Weighted clusters for the SU(4) Heisenberg model on a modulated simple cubic lattice, J = (1, 0.5, 1, 0.3)

SU(4) spins, each with four colours, sit on an infinite simple cubic lattice with a periodic pattern of couplings. Its 3D cell has four sites (A, B, C, D), and B(1,0,0) is B shifted by (1,0,0) cells. Each cell's twelve bonds form four classes of equivalent bonds:
class 1, J₁ = 1: A–B, A–B(1,0,0), A–B(0,0,−1), A–B(1,0,−1) (making sheets)
class 2, J₂ = 0.5: A–C, A–C(0,−1,0) (making chains)
class 3, J₃ = 1: C–D, C–D(1,0,0), C–D(0,0,−1), C–D(1,0,−1) (making sheets)
class 4, J₄ = 0.3: B–D, B–D(0,−1,0) (making chains)
At these couplings classes 1 and 3 are also equivalent to each other, but only symmetries that keep each class are used.
H = Σ J Pᵢⱼ counts each bond once. Pᵢⱼ swaps two sites' colours. Bound the ground-state energy per site, e.

Bounds are rounded outwards (lower ones down, upper ones up). Gaps and percentages come from the printed numbers.

Let p₁, p₂, p₃, p₄ be the means of ⟨P⟩ over each class. Then e = p₁ + 0.25 p₂ + p₃ + 0.15 p₄. The contents of Young diagrams with at most four rows show 4p₁ ≥ −3 on a four-arm star (A, B, B(1,0,0), B(0,0,−1), B(1,0,−1)), 4p₃ ≥ −3 on a four-arm star (C, D, D(1,0,0), D(0,0,−1), D(1,0,−1)), 4p₁ + 2p₂ ≥ −3 on a six-arm star (A, B, C, B(1,0,0), B(0,0,−1), C(0,−1,0), B(1,0,−1)) and 4p₁ + 2p₄ ≥ −3 on a six-arm star (B, A, D, A(−1,0,0), A(0,0,1), D(0,−1,0), A(−1,0,1)). Multiplying by 0.05, 0.25, 0.125 and 0.075 and summing gives e ≥ −1.5000.

Any state bounds e from above. These repeat a unit along the given cell vectors, perhaps with commuting or disjoint gates on top, so that interval arithmetic can evaluate them on the infinite lattice.
optimized unit | repeated by | e ≤
four unentangled spins | (1,0,0) (0,1,0) (0,0,1) | 10⁻⁶
two 8-site clusters | (2,0,0) (0,1,0) (0,0,2) | −0.7049
two 8-site clusters joined by eight 2-site gates | (2,0,0) (0,1,0) (0,0,2) | −0.7049

For Anderson's cluster bound, spread one cell's total couplings, 4 for p₁, 1 for p₂, 4 for p₃ and 0.6 for p₄, over the matching terms in a cluster, to make an operator W. Averaged over its symmetry copies, ⟨W⟩ = 4e in the ground state, so e ≥ λ/4 for its lowest eigenvalue λ. The weights can be tuned, and other terms added with weights that cancel over equivalent places, since neither changes that average. These are four of 28 clusters tried with tuned weights, each the best trade-off of bound and simplicity in its size range, except III, picked as a weaker contrast:
I, a square with two of its 16 neighbours: A, B, D, C, D(1,0,0), D(0,0,−1)
II, a class-2 bond with six of its ten neighbours: A, C, B, D, B(1,0,−1), D(1,0,−1), B(1,0,0), B(0,0,−1)
III, a class-3 square with four of its 16 neighbours: C, D, C(−1,0,0), D(0,0,−1), A(−1,0,0), B, B(0,0,−1), A
IV, C with five of its six neighbours and four further sites: C, A, D, D(1,0,0), D(0,0,−1), D(1,0,−1), B, B(1,0,0), B(0,0,−1), B(1,0,−1)

The table has certified lower bounds on e, with the number of free weights in brackets. The gap is from a row's best bound to the best trial state's energy, relative to 1.3049, that state's depth below the infinite-temperature energy 0.6.
cluster | sites | bonds by class | equal weights | tuned weights | added pair terms | added three-site terms | gap | seconds
I | 6 | 1+1+3+1 | −1.9682 | −1.9679 (1) | −1.9439 (2) | −1.9439 (3) | 95% | 0.4
II | 8 | 4+1+2+2 | −1.7740 | −1.7360 (1) | −1.7196 (3) | −1.7178 (7) | 78% | 0.7
III | 8 | 4+2+4+2 | −1.9469 | none free | none free | none free | 95% | 0.2
IV | 10 | 4+1+4+4 | −1.4965 | none free | none free | not run | 61% | 1

Number the sites of IV from 1 to 10. Equal weights put 1 for p₁ on 2–7, 2–8, 2–9, 2–10; 1 for p₂ on 1–2; 1 for p₃ on 1–3, 1–4, 1–5, 1–6; 0.15 for p₄ on 3–7, 4–8, 5–9, 6–10. For the Young diagrams [3,3,2,2], [4,2,2,2], [4,3,2,1], [3,3,3,1], [5,2,2,1], W's lowest levels are −5.9859, −5.8221, −5.0417, −4.9888, −4.8606, and no other sector goes below the least of them. Interval Cholesky factorization proves W ≥ −5.9859, so e ≥ −1.4965.

So −1.4965 ≤ e ≤ −0.7049, which is 0.7049 to 1.4965 below the unentangled state's 0.
uncertified mean | optimum of cluster IV | best trial state | difference × coefficient in e
p₁ | −0.7291 | −0.4025 | 0.3266
p₂ | −0.0019 | 0.2500 | 0.0630
p₃ | −0.7291 | −0.4025 | 0.3266
p₄ | −0.2525 | 0.2500 | 0.0754
The last column adds up to 0.7916, which is cluster IV's gap.

Retuning cluster II, without added terms, at other values of J₂ gives these bounds, beside its uncertified means:
J₂ | e ≥ | p₁ | p₂ | p₃ | p₄
−0.1 | −1.7955 | −0.75 | 0.33 | −0.99 | −0.27
0.1 | −1.7665 | −0.75 | 0.25 | −0.99 | −0.27
0.3 | −1.7465 | −0.74 | 0.15 | −0.99 | −0.27
0.7 | −1.7355 | −0.72 | −0.05 | −0.96 | −0.29
0.9 | −1.7452 | −0.70 | −0.15 | −0.94 | −0.31
1.3 | −1.7953 | −0.63 | −0.35 | −0.88 | −0.34